Seven strictly correlated electrons in a row of four model atoms

On a continuous line, the density ρ is a sum of normalized peaks, with weights 2 for exp(−|x|), 1 for exp(−3|x − 3|), 2 for exp(−3|x − 6|) and 2 for exp(−|x − 10|). Pairs at distance d repel with w = 1/(d + 1). V is the least mean repulsion of any plan, a joint distribution of the seven positions with density ρ.

Bounds on the repulsion are rounded outwards (lower ones down, upper ones up). Gaps come from the printed numbers.

Let N(x) be the mean number to the left of x. For falling, convex w, Seidl's plan is optimal (Colombo, De Pascale and Di Marino): draw t uniformly from (0, 1), and put the electrons where N(x) = t, t + 1, t + 2, t + 3, t + 4, t + 5 and t + 6. It keeps the count in every interval as steady as whole numbers allow. Here the electrons' territories meet at x = 0.00, 2.42, 4.52, 5.99, 7.00 and 10.00.

To bound its energy, cut t into K equal slices. Since w is convex, a pair's mean repulsion in a slice is at least w at its mean distance (Jensen), and at most the chord of w there, drawn across all distances that the positions' ranges allow (w at the least, if they are unbounded). For K = 5, with the chords from unrounded positions:
t | ranges of the positions | mean positions | repulsion ≥ | ≤
0 to 0.2 | −∞ to −1.61, 0.00 to 0.22, 2.42 to 2.78, 4.52 to 5.45, 5.99 to 6.07, 7.00 to 8.40, 10.00 to 10.22 | −2.61, 0.11, 2.63, 5.16, 6.03, 7.72, 10.11 | 4.248 | 4.590
0.2 to 0.4 | −1.61 to −0.92, 0.22 to 0.51, 2.78 to 2.97, 5.45 to 5.69, 6.07 to 6.16, 8.40 to 9.08, 10.22 to 10.51 | −1.22, 0.36, 2.88, 5.58, 6.11, 8.78, 10.36 | 4.477 | 4.526
0.4 to 0.6 | −0.92 to −0.51, 0.51 to 0.91, 2.97 to 3.11, 5.69 to 5.82, 6.16 to 6.29, 9.08 to 9.49, 10.51 to 10.92 | −0.70, 0.70, 3.04, 5.76, 6.22, 9.30, 10.70 | 4.551 | 4.589
0.6 to 0.8 | −0.51 to −0.22, 0.91 to 1.57, 3.11 to 3.37, 5.82 to 5.92, 6.29 to 6.49, 9.49 to 9.78, 10.92 to 11.61 | −0.360, 1.212, 3.224, 5.874, 6.380, 9.640, 11.223 | 4.497 | 4.547
0.8 to 1 | −0.22 to 0.00, 1.57 to 2.42, 3.37 to 4.52, 5.92 to 5.99, 6.49 to 7.00, 9.78 to 10.00, 11.61 to ∞ | −0.108, 2.029, 3.720, 5.959, 6.694, 9.893, 12.609 | 4.272 | 4.588

Averaging over the slices, with the last upper bound standing for V in gap/V:
K | V ≥ | V ≤ | gap/V | time
1 | 4.35 | 7.11 | 62% | 0.02 s
2 | 4.37 | 5.11 | 17% | 0.03 s
5 | 4.4090 | 4.5680 | 3.6% | 0.06 s
20 | 4.4220 | 4.4392 | 0.39% | 0.2 s
100 | 4.42368 | 4.42533 | 0.037% | 1 s
500 | 4.423828 | 4.424032 | 0.0046% | 6 s

The dual certificate is the Kantorovich potential u, whose slope at x is the leftward force from the other electrons when one is at x. With u(−∞) = 0, uncertified and from unrounded positions:
x | ρ | N(x) | the others | u′ | u
−4.5 | 0.011 | 0.011 | 0.0, 2.5, 4.7, 6.0, 7.1, 10.0 | 0.08 | 0.64
−3 | 0.050 | 0.050 | 0.1, 2.5, 5.0, 6.0, 7.3, 10.1 | 0.12 | 0.78
−1.5 | 0.22 | 0.223 | 0.3, 2.8, 5.5, 6.1, 8.5, 10.3 | 0.21 | 1.02
0 | 1.0 | 1.000 | −9.1, 2.4, 4.5, 6.0, 7.0, 10.0 | 0.15 | 1.38
1.5 | 0.24 | 1.783 | −0.2, 3.3, 5.9, 6.5, 9.8, 11.5 | 0.07 | 1.41
3 | 1.6 | 2.451 | −0.8, 0.6, 5.7, 6.2, 9.2, 10.6 | 0.03 | 1.56
4.5 | 0.065 | 2.999 | 0.0, 2.4, 6.0, 7.0, 10.0, 16.5 | 0.13 | 1.60
6 | 3.0 | 4.016 | −4.1, 0.0, 2.5, 4.7, 7.1, 10.0 | −0.003 | 2.04
7.5 | 0.12 | 5.070 | −2.7, 0.1, 2.6, 5.1, 6.0, 10.1 | −0.22 | 1.51
9 | 0.37 | 5.368 | −1.0, 0.5, 2.9, 5.7, 6.1, 10.5 | 0.01 | 1.37
10.5 | 0.61 | 6.393 | −0.9, 0.5, 3.0, 5.7, 6.2, 9.1 | −0.26 | 1.26
12 | 0.14 | 6.865 | −0.1, 1.9, 3.5, 5.9, 6.6, 9.9 | −0.17 | 0.92
13.5 | 0.030 | 6.970 | 0.0, 2.3, 4.1, 6.0, 6.9, 10.0 | −0.10 | 0.72

Moving the peaks, with their shapes fixed (K = 200):
centres | V ≥ | V ≤
0, 1.5, 3, 5 | 6.63590 | 6.63676
0, 2.25, 4.5, 7.5 | 5.26047 | 5.26121
0, 4.5, 9, 15 | 3.48927 | 3.48991
0, 6, 12, 20 | 2.98730 | 2.98803